Weighted Anderson clusters for a spin-½ Heisenberg strip with two sites, two triangles and four squares per cell

Each cell n ∈ ℤ has spins aₙ and bₙ of length ½ (ħ = 1), and

H = Σₙ [0.5 (aₙ·bₙ + bₙ·aₙ₊₂ + aₙ·aₙ₊₁) + aₙ·aₙ₊₂ + bₙ·bₙ₊₁].

Bound the ground-state energy per cell, e, by sharing each coupling among its copies in a finite cluster, equally and then optimally.

Gaps come from the printed, rounded bounds.

If the translates of K add up to H, then e is at least K's lowest level. All bounds are verified and rounded outwards. On the consecutive sites a₁, b₁, a₂, b₂, a₃ (written a₁…a₃), equal shares give

K = (1/4) (a₁·b₁ + a₂·b₂ + a₁·a₂ + a₂·a₃) + (1/2) b₁·a₃ + a₁·a₃ + b₁·b₂.

The sectors of K begin at −1.5205 for total spin ½ (5 multiplets), −0.528 for 3/2 (4) and 0.875 for 5/2 (1). So e ≥ −1.521.

On a₁…b₃, equal shares give

K = (1/6) (a₁·b₁ + a₂·b₂ + a₃·b₃) + (1/2) (b₁·a₃ + b₁·b₂ + b₂·b₃) + (1/4) (a₁·a₂ + a₂·a₃) + a₁·a₃.

The sectors of K begin at −1.261 for total spin 0 (5 multiplets), −1.307 for 1 (9), −0.514 for 2 (5) and 0.875 for 3 (1). So e ≥ −1.307.

The lowest multiplet has ⟨a₁·b₁⟩ = 0.13, ⟨a₂·b₂⟩ = −0.20 and ⟨a₃·b₃⟩ = −0.11; ⟨a₁·a₂⟩ = 0.08 and ⟨a₂·a₃⟩ = −0.08; ⟨b₁·b₂⟩ = −0.475 and ⟨b₂·b₃⟩ = −0.498. To first order, moving part of a positive coupling to a copy with a higher mean raises the level. Optimizing and rounding gives

K = 0.5 a₁·b₁ + 0.5 b₁·a₃ + 0.25 a₁·a₂ + 0.25 a₂·a₃ + a₁·a₃ + 0.5 b₁·b₂ + 0.5 b₂·b₃.

The sectors of K begin at −1.25 for total spin 0, −1.25 for 1, −0.5 for 2 and 0.875 for 3. So e ≥ −1.25.

Matrix-product states of bond dimension χ give e ≤ −0.708 (χ = 2), −0.800 (χ = 4), −0.883 (χ = 8), −0.900 (χ = 16), −0.912 (χ = 32) and −0.915 (χ = 48). For 12 of the 19 clusters tried, picked by their results, the table has the lower bound with equal shares, that level's total spin, and the bound with optimized shares. A gap is the distance to −0.915 as a fraction of |e| ≈ 0.915.

cluster | spins | states | equal shares | total spin | gap | optimized | gap | time
a₁…a₃ | 5 | 32 | −1.521 | ½ | 66% | −1.5 | 64% | 0.03 s
a₁…b₃ | 6 | 64 | −1.307 | 1 | 43% | −1.25 | 37% | 0.04 s
a₁…a₄ | 7 | 128 | −1.279 | ½ | 40% | −1.25 | 37% | 0.04 s
b₁…a₅ | 8 | 256 | −1.310 | 0 | 43% | −1.25 | 37% | 0.2 s
a₁…a₅ | 9 | 512 | −1.149 | ½ | 26% | −1.033 | 13% | 0.2 s
a₁…b₅ | 10 | 1024 | −1.160 | 0 | 27% | −1.007 | 10% | 0.4 s
a₁…a₆ | 11 | 2048 | −1.082 | ½ | 18% | −1.003 | 9.6% | 0.7 s
b₁…a₇ | 12 | 4096 | −1.102 | 0 | 20% | −0.999 | 9.2% | 2 s
a₁…a₇ | 13 | 8192 | −1.053 | ½ | 15% | −0.986 | 7.8% | 3 s
b₁…b₇ | 13 | 8192 | −1.088 | ½ | 19% | −0.992 | 8.4% | 2 s
a₁…b₇ | 14 | 16384 | −1.034 | 1 | 13% | −0.979 | 7.0% | 7 s
b₁…a₈ | 14 | 16384 | −1.071 | 0 | 17% | −0.977 | 6.8% | 6 s

So −0.977 ≤ e ≤ −0.915. The lower bound comes from the row b₁…a₈, by a separate certificate that is not printed. Optimized, a₁…a₅ already beats the −1.034 of 14 spins with equal shares. On a₁…a₆ optimizing gains 0.079. With the rest kept equal, reweighting aₙ·bₙ, bₙ·aₙ₊₂ and aₙ·aₙ₊₁ alone recovers 81% of the unrounded gain; aₙ·aₙ₊₂ and bₙ·bₙ₊₁ alone, 22% (separate gains need not add up).

On b₁…a₈, the rounded shares below, listed from left to right, prove e ≥ −0.980. This cluster's −0.977 in the table above uses the shares before rounding. At the optimum, some state of the lowest level gives all copies of a term one mean. The means are uncertified.

term | copies' means at equal shares | new shares | common mean at the optimum | trial state
aₙ·bₙ | −0.002, −0.25, −0.04, 0.10, −0.01, −0.29 | 0.12, 0.03, 0.16, 0.04, 0.16, −0.01 | −0.040 | −0.063
bₙ·aₙ₊₂ | −0.29, −0.01, 0.10, −0.04, −0.25, −0.002 | −0.01, 0.16, 0.04, 0.16, 0.03, 0.12 | −0.040 | −0.062
aₙ·aₙ₊₁ | −0.04, 0.02, −0.05, −0.05, 0.02, −0.04 | 0.05, 0.11, 0.09, 0.09, 0.11, 0.05 | −0.026 | −0.059
aₙ·aₙ₊₂ | −0.67, −0.48, −0.24, −0.48, −0.67 | 0.24, 0.04, 0.44, 0.05, 0.23 | −0.476 | −0.394
bₙ·bₙ₊₁ | −0.57, −0.38, −0.45, −0.45, −0.38, −0.57 | 0.07, 0.18, 0.25, 0.25, 0.18, 0.07 | −0.448 | −0.429

Periodic rings have the uncertified energies per cell −0.8982 for 6 cells (above [−0.977, −0.915]), −0.9083 for 7 (above) and −0.9677 for 8 (inside).

With coupling J on aₙ·aₙ₊₂ and bₙ·bₙ₊₁, the cluster a₁…b₃ has these rounded best shares. The upper bounds use χ ≤ 16.

J | equal-share bound | shares of aₙ·bₙ | aₙ·aₙ₊₁ | bₙ·bₙ₊₁ | e ≥ | e ≤
0.25 | −0.726 | 0.2, 0.1, 0.2 | 0.15, 0.35 | 0.25, 0 | −0.672 | −0.573
0.5 | −0.815 | 0.4, 0.1, 0 | 0.25, 0.25 | 0.45, 0.05 | −0.728 | −0.621
1.5 | −1.916 | 0.5, 0, 0 | 0.25, 0.25 | 0.75, 0.75 | −1.875 | −1.322
2 | −2.534 | 0.5, 0, 0 | 0.25, 0.25 | 1, 1 | −2.5 | −1.752